Anticommuting sets for the Ising model in a tilted field on an infinite chain with second-neighbour bonds

Each site has a spin ½ with Pauli matrices X, Y, Z, and a string is a product of these. H is the sum of h over all shifts of the site numbers. Enclose the ground-state energy per site, e₀, for
  (a) h = −Z₁Z₂ − 2Z₁Z₃ − X₁ − 2Z₁
  (b) h = −2Z₁Z₂ − 3Z₁Z₃ − X₁ − Z₁
  (c) h = Z₁Z₂ + Z₁Z₃ − 5X₁ − 2Z₁
  (d) h = −Z₁Z₂ − Z₁Z₃ − 4X₁ − 2Z₁

Bounds are rounded outwards (lower ones down, upper ones up). Percentages come from the rounded numbers as printed.

(a) Giving each term its own lowest eigenvalue, e₀ ≥ −6. After averaging the state over shifts, a string and its shifts have the same mean. These terms anticommute:
  Z₁Z₂ with X₁, X₂
  Z₁Z₃ with X₁, X₃
  X₁ with Z₁
A sum Σ aP of mutually anticommuting strings squares to Σ a², so it is at least −√(Σ a²). Splitting the terms into such groups,
  −X₁ − 2Z₁ ≥ −√(1 + 4) = −√5
  −Z₁Z₂ − 2Z₁Z₃ ≥ −3 (term by term)
and e₀ ≥ −3 − √5 ≥ −5.2361.

Putting a = ⟨P⟩ gives Σ⟨P⟩² ≤ 1 on any such set. These inequalities can be added with weights, even where the sets overlap. The weighted sets
  2 × {X₁, Z₁}
  1 × {Z₁Z₂, X₁}
  2 × {Z₁Z₃, X₁}
add up to ⟨Z₁Z₂⟩² + 2⟨Z₁Z₃⟩² + 5⟨X₁⟩² + 2⟨Z₁⟩² ≤ 5. By Cauchy–Schwarz, with each squared coupling divided by its coefficient in that sum,
  ⟨h⟩² ≤ 5·(1 + 4/2 + 1/5 + 4/2) = 26,
so e₀ ≥ −√26 ≥ −5.0991.

For an upper bound, take the state with Z₁ = Z₂ = 1, repeated every two sites. Only products of the fixed strings have nonzero means, so ⟨Z₁Z₂⟩ = ⟨Z₁Z₃⟩ = ⟨Z₂Z₃⟩ = ⟨Z₂Z₄⟩ = 1, ⟨X₁⟩ = ⟨X₂⟩ = 0. The terms of h and of its shift by 1 give e₀ ≤ [−1 − 2 − 2 − 1 − 2 − 2]/2 = −5.

Hence −5.0991 ≤ e₀ ≤ −5, a gap of 2.0% of the trial energy's depth below the spectrum's mean (at 0). A ring of 12 sites gives −5.062 (uncertified).

(b) Term by term, e₀ ≥ −7. Grouping the terms,
  −X₁ − 3Z₁Z₃ ≥ −√(1 + 9) = −√10
  −Z₁ − 2Z₁Z₂ ≥ −3 (term by term)
and e₀ ≥ −3 − √10 ≥ −6.1623.

The weighted sets
  1 × {X₁, Z₁}
  2 × {Z₁Z₂, X₁}
  3 × {Z₁Z₃, X₁}
add up to 2⟨Z₁Z₂⟩² + 3⟨Z₁Z₃⟩² + 6⟨X₁⟩² + ⟨Z₁⟩² ≤ 6. By Cauchy–Schwarz,
  ⟨h⟩² ≤ 6·(4/2 + 9/3 + 1/6 + 1) = 37,
so e₀ ≥ −√37 ≥ −6.0828.

For an upper bound, take the state with Z₁ = Z₂ = 1, repeated every two sites. Then ⟨Z₁Z₂⟩ = ⟨Z₁Z₃⟩ = ⟨Z₂Z₃⟩ = ⟨Z₂Z₄⟩ = 1, ⟨X₁⟩ = ⟨X₂⟩ = 0. The terms of h and of its shift by 1 give e₀ ≤ [−2 − 3 − 1 − 2 − 3 − 1]/2 = −6.

Hence −6.0828 ≤ e₀ ≤ −6, a gap of 1.4% of the trial energy's depth below the spectrum's mean (at 0). A ring of 12 sites gives −6.045.

(c) Term by term, e₀ ≥ −9. Grouping the terms,
  −5X₁ − 2Z₁ ≥ −√(25 + 4) = −√29
  Z₁Z₂ + Z₁Z₃ ≥ −2 (term by term)
and e₀ ≥ −2 − √29 ≥ −7.3852.

The weighted sets
  2 × {X₁, Z₁}
  1 × {Z₁Z₂, X₁}
  1 × {Z₁Z₃, X₁}
add up to ⟨Z₁Z₂⟩² + ⟨Z₁Z₃⟩² + 4⟨X₁⟩² + 2⟨Z₁⟩² ≤ 4. By Cauchy–Schwarz,
  ⟨h⟩² ≤ 4·(1 + 1 + 25/4 + 4/2) = 41,
so e₀ ≥ −√41 ≥ −6.4032.

For an upper bound, take the state (unnormalized, with Z = 1 on ↑), repeated every two sites:
  7|↑↑⟩ + 6|↑↓⟩ + 6|↓↑⟩ + 4|↓↓⟩ on sites 2 and 3, with ⟨X₂⟩ = ⟨X₃⟩ = 132/137, ⟨Z₂⟩ = ⟨Z₃⟩ = 33/137, ⟨Z₂Z₃⟩ = −7/137
A term's mean is the product of its parts' means in the blocks. The terms of h and of its shift by 1 give e₀ ≤ [(33/137)·(33/137) + (33/137)·(33/137) − 5·(132/137) − 2·(33/137) − 7/137 + (33/137)·(33/137) − 5·(132/137) − 2·(33/137)]/2 ≤ −5.2377.

Hence −6.4032 ≤ e₀ ≤ −5.2377, a gap of 22% of the trial energy's depth below the spectrum's mean (at 0). A ring of 12 sites gives −5.299.

(d) Term by term, e₀ ≥ −8. Grouping the terms,
  −4X₁ − 2Z₁ ≥ −√(16 + 4) = −2√5
  −Z₁Z₂ − Z₁Z₃ ≥ −2 (term by term)
and e₀ ≥ −2 − 2√5 ≥ −6.4722.

The weighted sets
  2 × {X₁, Z₁}
  1 × {Z₁Z₂, X₁}
  1 × {Z₁Z₃, X₁}
add up to ⟨Z₁Z₂⟩² + ⟨Z₁Z₃⟩² + 4⟨X₁⟩² + 2⟨Z₁⟩² ≤ 4. By Cauchy–Schwarz,
  ⟨h⟩² ≤ 4·(1 + 1 + 16/4 + 4/2) = 32,
so e₀ ≥ −4√2 ≥ −5.6569.

For an upper bound, take these blocks side by side, repeated every two sites:
  3|↑⟩ + |↓⟩ on site 1, with ⟨X₁⟩ = 3/5, ⟨Z₁⟩ = 4/5
  3|↑⟩ + |↓⟩ on site 2, with ⟨X₂⟩ = 3/5, ⟨Z₂⟩ = 4/5
The terms of h and of its shift by 1 give e₀ ≤ [−(4/5)·(4/5) − (4/5)·(4/5) − 4·(3/5) − 2·(4/5) − (4/5)·(4/5) − (4/5)·(4/5) − 4·(3/5) − 2·(4/5)]/2 = −5.28.

Hence −5.6569 ≤ e₀ ≤ −5.28, a gap of 7.1% of the trial energy's depth below the spectrum's mean (at 0). A ring of 12 sites gives −5.294.